Heat-bath dynamics of the paths of a 3-state Markov chain

A doubly infinite sequence of the letters a, b, c is a stationary Markov chain, whose transition matrix is [[2,1,1], [1,1,2], [1,3,0]]/4. At rate 1 each site is redrawn given all the others. Bound the generator's gap Δ in equilibrium.

All bounds are rounded outwards (lower ones down, upper ones up). The percentage width comes from the printed bounds, as does the percentage after “at least”, which is rounded down.

Minus the generator is H = Σhᵢ, with projectors hᵢ = 1 − (conditional average over site i). In each context, with a dot for that site, the odds of a:b:c are
4:1:1 in a·a
2:1:3 in a·b
1:1:0 in a·c
2:1:2 in b·a
1:1:6 in b·b
1:2:0 in b·c
2:3:0 in c·a
1:3:0 in c·b
1:6:0 in c·c
The moves connect all fillings of 2 or more sites, so only constants are invariant.

Path coupling gives Δ ≥ κ if a one-site difference between two copies always heals faster, by κ, than it spreads. The same update rule extends to forbidden configurations, so the copies may pass through those. The difference heals at rate 1, and spreads at the total variation by which it shifts a neighbour's law. When the site beyond is a, b, c, that is:
difference | left | right | worst total
a/b | 1/3, 7/20, 3/20 | 4/15, 1/4, 1/6 | 37/60
a/c | 1/3, 7/15, 9/35 | 13/30, 7/12, 5/14 | 21/20
b/c | 1/2, 3/4, 3/28 | 2/5, 3/4, 4/21 | 3/2
So κ = 1 − 3/2 = −1/2, which fails.

On 2 free sites (in parentheses) between fixed ones, the slowest blocks of H are
a(aa,ab,ac,ba,bb,bc,ca,cb)b: [[24,−4,−12,−4,0,0,−4,0], [−8,36,−12,0,−4,0,0,−12], [−8,−4,24,0,0,−12,0,0], [−16,0,0,41,−3,−18,−4,0], [0,−8,0,−3,41,−18,0,−12], [0,0,−12,−3,−3,18,0,0], [−16,0,0,−4,0,0,38,−18], [0,−8,0,0,−4,0,−6,18]]/24, characteristic polynomial x(x − 2)³(72x⁴ − 288x³ + 406x² − 236x + 47), eigenvalues 0, 0.437, 0.791, 1.21, 1.56, …
b(aa,ab,ac,ba,bb,bc,ca,cb)b: [[152,−20,−60,−24,0,0,−48,0], [−40,205,−60,0,−15,0,0,−90], [−40,−20,140,0,0,−80,0,0], [−48,0,0,201,−15,−90,−48,0], [0,−15,0,−15,210,−90,0,−90], [0,0,−40,−15,−15,70,0,0], [−48,0,0,−24,0,0,162,−90], [0,−15,0,0,−15,0,−30,60]]/120, characteristic polynomial x(x − 2)³(960x⁴ − 3840x³ + 5257x² − 2834x + 473), eigenvalues 0, 0.300, 0.816, 1.18, 1.70, …

A short certificate, checked exactly, is M = 0.5{h₁,h₂} + 0.5{h₂,h₃} + {h₁,h₃} + ΣᵢΣ_P aᵢ(P) Pᵢ ≥ 0, where h = ΣP, with one projector P for each context:
context | a₁, a₂, a₃ | 1 − Σa
a·a | 0.2, 0.5, 0.19 | 0.11
a·b | 0.2, 0.4, 0.29 | 0.11
a·c | 0.2, 0.6, 0.09 | 0.11
b·a | 0.3, 0.45, 0.14 | 0.11
b·b | 0.21, 0.5, 0.18 | 0.11
b·c | 0.4, 0.4, 0.09 | 0.11
c·a | 0.1, 0.5, 0.29 | 0.11
c·b | 0, 0.4, 0.49 | 0.11
c·c | 0.3, 0.2, 0.39 | 0.11
The anticommutators have total weight 1 at each distance up to 2, as in H², and farther terms commute and have products ≥ 0. So the translates of M add up to at most H² − 0.11H, and Δ ≥ 0.11.

The transfer matrix on a, b, c is [[2,1,1], [1,1,2], [1,3,0]]/4. From (2x + 1)(4x − 1)(x − 1) = 0 its top eigenvalue is 1, with left vector (6, 7, 5) and right (1, 1, 1). So P(aa) = 1/6, P(ab) = 1/12, P(ac) = 1/12, P(ba) = 7/72, P(bb) = 7/72, P(bc) = 7/36, P(ca) = 5/72, P(cb) = 5/24.

Upper bounds. A test function Σₓe^(ikx)uₓ gives Δ ≤ f/S, its Dirichlet form over its variance, per site. Below, [w] is 1 where the string w occurs and 0 elsewhere. For u = [b] − [c] at k = π, f sums probability × rate × |change|² over one direction of each move that contributes: a(b→a)a 1/48 × 2/3 × 1; a(b→a)b 1/48 × 1/3 × 1; a(b→a)c 1/24 × 1/2 × 1; a(c→a)a 1/48 × 2/3 × 1; a(c→a)b 1/16 × 1/3 × 1; a(c→b) 1/12 × 1/6 × 4; b(b→a)a 7/288 × 2/5 × 1; b(b→a)b 7/288 × 1/8 × 1; b(b→a)c 7/144 × 1/3 × 1; b(c→a)a 7/144 × 2/5 × 1; b(c→a)b 7/48 × 1/8 × 1; b(c→b)a 7/144 × 1/5 × 4; b(c→b)b 7/48 × 1/8 × 4; c(b→a)a 5/96 × 2/5 × 1; c(b→a)b 5/96 × 1/4 × 1; c(b→a)c 5/48 × 1/7 × 1. S is the Fourier sum of the covariances at all distances. The best few distinct bounds from each length of string, with k the best multiple of π/2 or π/3 for each u:
u | mean | covariance at distance 0, 1, … | k | S | f | Δ ≤
[a] | 1/3 | 2/9, 1/18, 1/72 | 0 | 10/27 | 0.1918 | 0.518
[b] | 7/18 | 77/324, −35/648, 7/162 | π | 91/180 | 0.161 | 0.319
[c] | 5/18 | 65/324, −25/324, 115/2592 | π | 19/36 | 329/2880 | 0.217
[b] − [c] | 1/9 | 53/81, −103/324, 209/1296 | π | 29/15 | 0.359 | 0.186
[bc] | 7/36 | 203/1296, −49/1296, 91/2592 | π | 259/720 | 0.1175 | 0.327
[cb] | 5/24 | 95/576, −25/576, 5/144 | π | 73/192 | 313/2688 | 0.307
[bcb] | 7/48 | 287/2304, −49/2304, 77/2304 | π | 1043/3840 | 0.125 | 0.461
[cbc] | 5/48 | 215/2304, −25/2304, 65/2304 | π | 167/768 | 139/1344 | 0.476
Optimizing u on 2, 3, 4, 5, 6 sites (5, 14, 38, 104, 284 parameters, 0.5 s) gives Δ ≤ 0.178, 0.1672, 0.1670, 0.1670, 0.1670 at k = π.

Lower bounds. Let εₘ be the least nonzero level of m consecutive terms with the worst fixed boundary. Terms more than 1 apart commute, so their products are ≥ 0, and ‖h‖ ≤ 1. Squaring the block and adding its translates, as Knabe did, then gives Δ ≥ (mεₘ − 1)/(m − 1). Gosset and Mozgunov's weights j(m + 1 − j) on the terms give (35/32)(ε₅ − 1/7) at m = 5. More flexibly, a semidefinite program makes Σᵢⱼhᵢhⱼ/(m − |i − j|) − γΣhᵢ/m + Y⊗1 − 1⊗Y ≥ 0 on the block, where Y acts on the excited states of m − 1 terms, within each class of strings that they connect. Over all translates Y cancels and only distant products are missing, so H² ≥ γH and Δ ≥ γ.
m | largest matrix | εₘ ≥ | that boundary | Knabe | Gosset–Mozgunov | unknowns in Y | γ | seconds
2 | 8 | 0.3000 | b…b | none | none | 17 | fails (≈ −0.072) | 0.03
3 | 22 | 0.2748 | b…b | none | none | 178 | 0.138 | 0.1
4 | 60 | 0.2368 | b…b | none | 0.0438 | 1470 | 0.1653 | 1
5 | 164 | 0.2235 | b…b | 0.0293 | 0.0882 | – | not run | 0.07

What mattered at m = 4. Each version of that inequality is limited by a worst block state (uncertified), whose products at distance 0, 1, … add up to about the best γ, in units of its energy. With Y = 0 it has 17, 31, 33, 19% of its energy on successive terms, whereas Y forces equal shares.
version | % of its energy in the leading contexts | products by distance | γ
Y = 0 | b·b: 37, a·b: 24, b·a: 20, a·a: 7, the rest: 12 | 1.0000, −1.0450, 0.0465, 0.0004 | 0.00189
no products beyond distance 1 | a·b: 26, b·b: 24, b·a: 21, a·a: 16, the rest: 13 | 1.0000, −0.9396 | 0.0603
full | b·b: 27, a·b: 24, b·a: 21, a·a: 14, the rest: 14 | 1.000, −0.870, 0.035, 0.001 | 0.1653

So 0.1653 ≤ Δ ≤ 0.1670, a width of 1.0% of the upper bound. The level ε₅ exceeds Δ by at least 33%.